Which excitation classes a density-matrix bound needs: nitrogen trichloride (NCl₃) with N–Cl1 at 2.6 Å, (6e, 6o)

The model geometry is C3v, with these bond lengths in Å: each N–Cl 1.76. Angle: Cl1–N–Cl2 108°. From there N–Cl1 is set to 2.6 Å, the pieces moving rigidly. H is the Coulomb Hamiltonian of 6 electrons in the 6 natural orbitals of a ¹A′ CASSCF/def2-SVP solution, with 26 inner orbitals (16 a′, 10 a″) kept full. This finite model is defined by its integrals in double precision, and its lower bounds say nothing about the continuum.

Orbitals (Cs labels; main atomic weights):
1 (a″): σ(N–Cl2, N–Cl3); Cl2/Cl3 3p 55%, N 2p 44%
2 (a′): σ(N–Cl2, N–Cl3); N 2p 51%, Cl2/Cl3 3p 45%
3 (a′): σ(N–Cl1); Cl1 3p 52%, N 2p 45%
4 (a′): σ*(N–Cl1); N 2p 47%, Cl1 3p 47%
5 (a′): σ*(N–Cl2, N–Cl3); Cl2/Cl3 3p 49%, N 2p 33%
6 (a″): σ*(N–Cl2, N–Cl3); N 2p 49%, Cl2/Cl3 3p 43%

The determinant Φ with occupations |222000⟩ lies at −1432.1843 hartree. E is H's lowest singlet eigenvalue, in millihartree (mEh) from there, and −E will be called the correlation energy. If operators are sorted by whether each index is filled or empty in Φ, which classes tighten the lower bound?

Energy bounds are rounded outwards (lower ones down, upper ones up). The gaps and percentages that follow come from the printed numbers.

⟨H⟩ is linear in the one- and two-electron density matrices (the moments), so its minimum under conditions that every state obeys is a lower bound, here certified in interval arithmetic. The minimizing moments are called the optimum. With annihilators a, occupations n = a†a and their total N, ⟨B†B⟩ ≥ 0 for any linear combination B of monomials aa (D), a†a† (Q) or a†a (G). For aaa (T1) or a†aa (T2), the three-electron terms cancel in ⟨B†B + BB†⟩ ≥ 0. The moments are spin-invariant, and obey the sum rules ⟨X(N − 6)⟩ = ⟨XS_z⟩ = 0 for X = 1 or a†a.

Full CI (95 ¹A′ functions) gives a state Ψ with the leading weights |222000⟩ 0.721, |220200⟩ 0.220, |112011⟩ 0.015, |202020⟩ 0.0098, |022002⟩ 0.0072, |211110⟩ 0.0057 and occupations 1.948, 1.943, 1.524, 0.476, 0.060, 0.048. Ψ proves E ≤ −181.863 and is numerically exact, so a lower bound's gap to that is its own slack. DQG gives E ≥ −190.11 in 0.08 s, a gap of 8.247 mEh, or 4.5% of the correlation energy.

Write o for an annihilator on the filled orbitals 1, 2 and 3, and v for one on the empty 4, 5 and 6. The column Φ has ⟨B†B⟩, or ⟨B†B + BB†⟩, in Φ for a monomial B on distinct spin orbitals. Moments are uncertified. Barring one class of monomials from the B of DQG gives:
class | monomials | Φ | E ≥ without it | factor on the gap
oo (D) | C(6,2) = 15 | 1 | −193.52 | ×1.41
ov (D) | 6×6 = 36 | 0 | −191.71 | ×1.19
vv (D) | C(6,2) = 15 | 0 | −194.26 | ×1.50
o†o† (Q) | C(6,2) = 15 | 0 | −192.44 | ×1.28
o†v† (Q) | 6×6 = 36 | 0 | −191.09 | ×1.12
v†v† (Q) | C(6,2) = 15 | 1 | −192.19 | ×1.25
o†o (G) | 6×6 = 36 | 0 | −211.5 | ×3.59
o†v (G) | 6×6 = 36 | 0 | −652 | ×57.0
v†o (G) | 6×6 = 36 | 1 | −650 | ×56.8
v†v (G) | 6×6 = 36 | 0 | −210.5 | ×3.47

Without vv, the optimum violates D, for example on orbitals 3 [σ(N–Cl1)], 4 [σ*(N–Cl1)] and 6 [σ*(N–Cl2, N–Cl3)]. Take B₁ = a₆↓a₆↑ and B₂ = a₄↓a₃↑.
rounded mean of | Ψ | optimum
B₁†B₁ = n₆↑n₆↓ | 0.012 | 0.011
B₂†B₂ = n₃↑n₄↓ | 0.003 | 0.001
B₁†B₂ = a†₆↑a†₆↓a₄↓a₃↑ | 0.000 | −0.019
In the last column the cross term's size exceeds the Cauchy–Schwarz limit √(0.011×0.001) = 0.003. For B = B₁ + B₂, ⟨B†B⟩ = 0.011 + 0.001 − 2×0.019 = −0.026, against 0.015 in Ψ.

Without o†o†, the optimum violates Q, for example on orbitals 2 [σ(N–Cl2, N–Cl3)], 3 [σ(N–Cl1)] and 4 [σ*(N–Cl1)]. Take B₁ = a†₄↑a†₄↓, B₂ = a†₃↑a†₃↓ and B₃ = a†₂↑a†₂↓.
rounded mean of | Ψ | optimum
B₁†B₁ = (1−n₄↑)(1−n₄↓) = 1 − n₄↑ − n₄↓ + n₄↑n₄↓ | 0.757 | 0.761
B₂†B₂ = (1−n₃↑)(1−n₃↓) = 1 − n₃↑ − n₃↓ + n₃↑n₃↓ | 0.233 | 0.236
B₃†B₃ = (1−n₂↑)(1−n₂↓) = 1 − n₂↑ − n₂↓ + n₂↑n₂↓ | 0.015 | 0.015
B₁†B₂ = a₄↓a₄↑a†₃↑a†₃↓ = a†₃↑a†₃↓a₄↓a₄↑ | −0.419 | −0.422
B₁†B₃ = a₄↓a₄↑a†₂↑a†₂↓ = a†₂↑a†₂↓a₄↓a₄↑ | −0.006 | −0.052
B₂†B₃ = a₃↓a₃↑a†₂↑a†₂↓ = a†₂↑a†₂↓a₃↓a₃↑ | 0.004 | −0.011
For B = B₁ + 2B₂ + 2B₃, the last column gives ⟨B†B⟩ = 0.761 + 4×0.236 + 4×0.015 − 4×0.422 − 4×0.052 − 8×0.011 = −0.219, against 0.081 in Ψ.

Without o†v, the optimum violates G, for example on orbitals 2 [σ(N–Cl2, N–Cl3)], 3 [σ(N–Cl1)], 4 [σ*(N–Cl1)] and 5 [σ*(N–Cl2, N–Cl3)]. Take B₁ = a†₄↑a₃↑, B₂ = a†₃↓a₄↓ and B₃ = a†₂↑a₅↑.
rounded mean of | Ψ | optimum
B₁†B₁ = n₃↑(1−n₄↑) = n₃↑ − n₃↑n₄↑ | 0.760 | 0.738
B₂†B₂ = (1−n₃↓)n₄↓ = n₄↓ − n₃↓n₄↓ | 0.235 | 0.262
B₃†B₃ = (1−n₂↑)n₅↑ = n₅↑ − n₂↑n₅↑ | 0.023 | 0.166
B₁†B₂ = a†₃↑a₄↑a†₃↓a₄↓ = a†₃↑a†₃↓a₄↓a₄↑ | −0.419 | −0.439
B₁†B₃ = a†₃↑a₄↑a†₂↑a₅↑ = −a†₂↑a†₃↑a₅↑a₄↑ | 0.000 | −0.317
B₂†B₃ = a†₄↓a₃↓a†₂↑a₅↑ = −a†₂↑a†₄↓a₅↑a₃↓ | 0.001 | −0.053
For B = B₁ + B₂ + B₃, the last column gives ⟨B†B⟩ = 0.738 + 0.262 + 0.166 − 2×0.439 − 2×0.317 − 2×0.053 = −0.452, against 0.182 in Ψ.

Now add one three-index class to DQG. An eigenvalue is the least value of a condition's mean square over B with coefficients of norm 1, here at the DQG optimum (– if above −10⁻⁵).
class | monomials | Φ | eigenvalue | E ≥ | gap closed
ooo (T1) | C(6,3) = 20 | 1 | – | −190.11 | 0%
oov (T1) | C(6,2)×6 = 90 | 0 | −0.0088 | −186.30 | 46%
ovv (T1) | 6×C(6,2) = 90 | 0 | −0.0087 | −186.56 | 43%
vvv (T1) | C(6,3) = 20 | 1 | – | −190.11 | 0%
o†oo (T2) | 6×C(6,2) = 90 | 0 | −0.0020 | −190.06 | 0.6%
o†ov (T2) | 6×6×6 = 216 | 0 | −0.011 | −186.55 | 43%
o†vv (T2) | 6×C(6,2) = 90 | 1 | – | −190.11 | 0%
v†oo (T2) | 6×C(6,2) = 90 | 1 | – | −190.11 | 0%
v†ov (T2) | 6×6×6 = 216 | 0 | −0.012 | −186.64 | 42%
v†vv (T2) | 6×C(6,2) = 90 | 0 | −0.0016 | −190.02 | 1.1%

Within oov, the DQG optimum violates T1, for example on orbitals 2 [σ(N–Cl2, N–Cl3)], 3 [σ(N–Cl1)], 4 [σ*(N–Cl1)] and 5 [σ*(N–Cl2, N–Cl3)]. Take B₁ = a₅↑a₃↓a₃↑ and B₂ = a₄↑a₃↑a₂↓ (braces are anticommutators).
rounded mean of | Ψ | DQG
{B₁†, B₁} = n₃↑n₃↓n₅↑ + (1−n₃↑)(1−n₃↓)(1−n₅↑) = 1 − n₃↑ − n₃↓ − n₅↑ + n₃↑n₃↓ + n₃↑n₅↑ + n₃↓n₅↑ | 0.246 | 0.248
{B₂†, B₂} = n₂↓n₃↑n₄↑ + (1−n₂↓)(1−n₃↑)(1−n₄↑) | 0.004 | 0.001
{B₁†, B₂} = −[n₃↑ + (1−n₃↑)]a†₃↓a†₅↑a₄↑a₂↓ = −a†₃↓a†₅↑a₄↑a₂↓ | 0.024 | 0.041
In the last column the cross term's size exceeds the Cauchy–Schwarz limit √(0.248×0.001) = 0.016. For B = B₁ − 4B₂, ⟨B†B + BB†⟩ = 0.248 + 16×0.001 − 8×0.041 = −0.064, against 0.118 in Ψ. Alone, this 2×2 block gives E ≥ −189.50, closing 7.4% of the gap.

Two classes in the same B also bring their cross terms. The best six of the 21 pairs within T1 or T2:
pair | their separate shares | E ≥ | gap closed
o†ov with v†vv | 43% and 1.1% | −185.27 | 59%
o†oo with v†ov | 0.6% and 42% | −185.30 | 58%
o†ov with v†ov | 43% and 42% | −185.37 | 57%
ovv with ooo | 43% and 0% | −185.46 | 56%
oov with ovv | 46% and 43% | −185.49 | 56%
oov with vvv | 46% and 0% | −185.55 | 55%

Across o†ov and v†vv, the DQG optimum violates T2, for example on orbitals 1 [σ(N–Cl2, N–Cl3)], 3 [σ(N–Cl1)], 4 [σ*(N–Cl1)] and 6 [σ*(N–Cl2, N–Cl3)]. Take B₁ = a†₆↓a₄↓a₄↑ and B₂ = a†₁↓a₄↑a₃↓.
rounded mean of | Ψ | DQG
{B₁†, B₁} = n₄↑n₄↓(1−n₆↓) + (1−n₄↑)(1−n₄↓)n₆↓ = n₆↓ + n₄↑n₄↓ − n₄↑n₆↓ − n₄↓n₆↓ | 0.2435 | 0.2442
{B₂†, B₂} = (1−n₁↓)n₃↓n₄↑ + n₁↓(1−n₃↓)(1−n₄↑) | 0.0037 | −0.0002
{B₁†, B₂} = −[n₄↑ + (1−n₄↑)]a†₁↓a†₄↓a₆↓a₃↓ = −a†₁↓a†₄↓a₆↓a₃↓ | 0.0213 | 0.0307
The last column's −0.0002 for B₂ is already impossible, and the cross term makes it worse. For B = B₁ − 5B₂, ⟨B†B + BB†⟩ = 0.2442 − 25×0.0002 − 10×0.0307 = −0.0678, against 0.1230 in Ψ. Alone, this 2×2 block gives E ≥ −189.84, closing 3.3% of the gap.

Across o†oo and v†ov, the DQG optimum violates T2, for example on orbitals 2 [σ(N–Cl2, N–Cl3)], 3 [σ(N–Cl1)], 4 [σ*(N–Cl1)] and 5 [σ*(N–Cl2, N–Cl3)]. Take B₁ = a†₂↓a₃↓a₃↑ and B₂ = a†₅↑a₄↑a₃↑.
rounded mean of | Ψ | DQG
{B₁†, B₁} = (1−n₂↓)n₃↑n₃↓ + n₂↓(1−n₃↑)(1−n₃↓) = n₂↓ − n₂↓n₃↑ − n₂↓n₃↓ + n₃↑n₃↓ | 0.245 | 0.247
{B₂†, B₂} = n₃↑n₄↑(1−n₅↑) + (1−n₃↑)(1−n₄↑)n₅↑ | 0.004 | 0.000
{B₁†, B₂} = [n₃↑ + (1−n₃↑)]a†₃↓a†₅↑a₄↑a₂↓ = a†₃↓a†₅↑a₄↑a₂↓ | −0.024 | −0.041
In the last column B₂ has a mean square of about zero, which by Cauchy–Schwarz leaves no room for such a cross term. For B = B₁ + 4B₂, ⟨B†B + BB†⟩ = 0.247 + 16×0.000 − 8×0.041 = −0.081, against 0.117 in Ψ. Alone, this 2×2 block gives E ≥ −189.34, closing 9.3% of the gap.

From the best pair, classes are added according to the eigenvalue that they expose at the last optimum.
added | eigenvalue | spin-adapted operators | E ≥ | gap over −E | DQG gap closed | seconds
o†ov, v†vv | −0.015 | 117 | −185.27 | 1.9% | 59% | 0.2
v†ov | −0.0040 | 198 | −184.71 | 1.6% | 65% | 0.4
v†oo | −0.0029 | 234 | −183.136 | 0.70% | 85% | 0.5
o†vv | −0.0011 | 270 | −182.736 | 0.48% | 89% | 0.6
o†oo | −0.00051 | 306 | −182.367 | 0.28% | 94% | 0.6
ooo, oov, ovv, vvv | not calculated | 396 | −182.367 | 0.28% | 94% | 0.9

With 30% of the operators, o†ov and v†vv bring 63% of what all of T1 and T2 bring.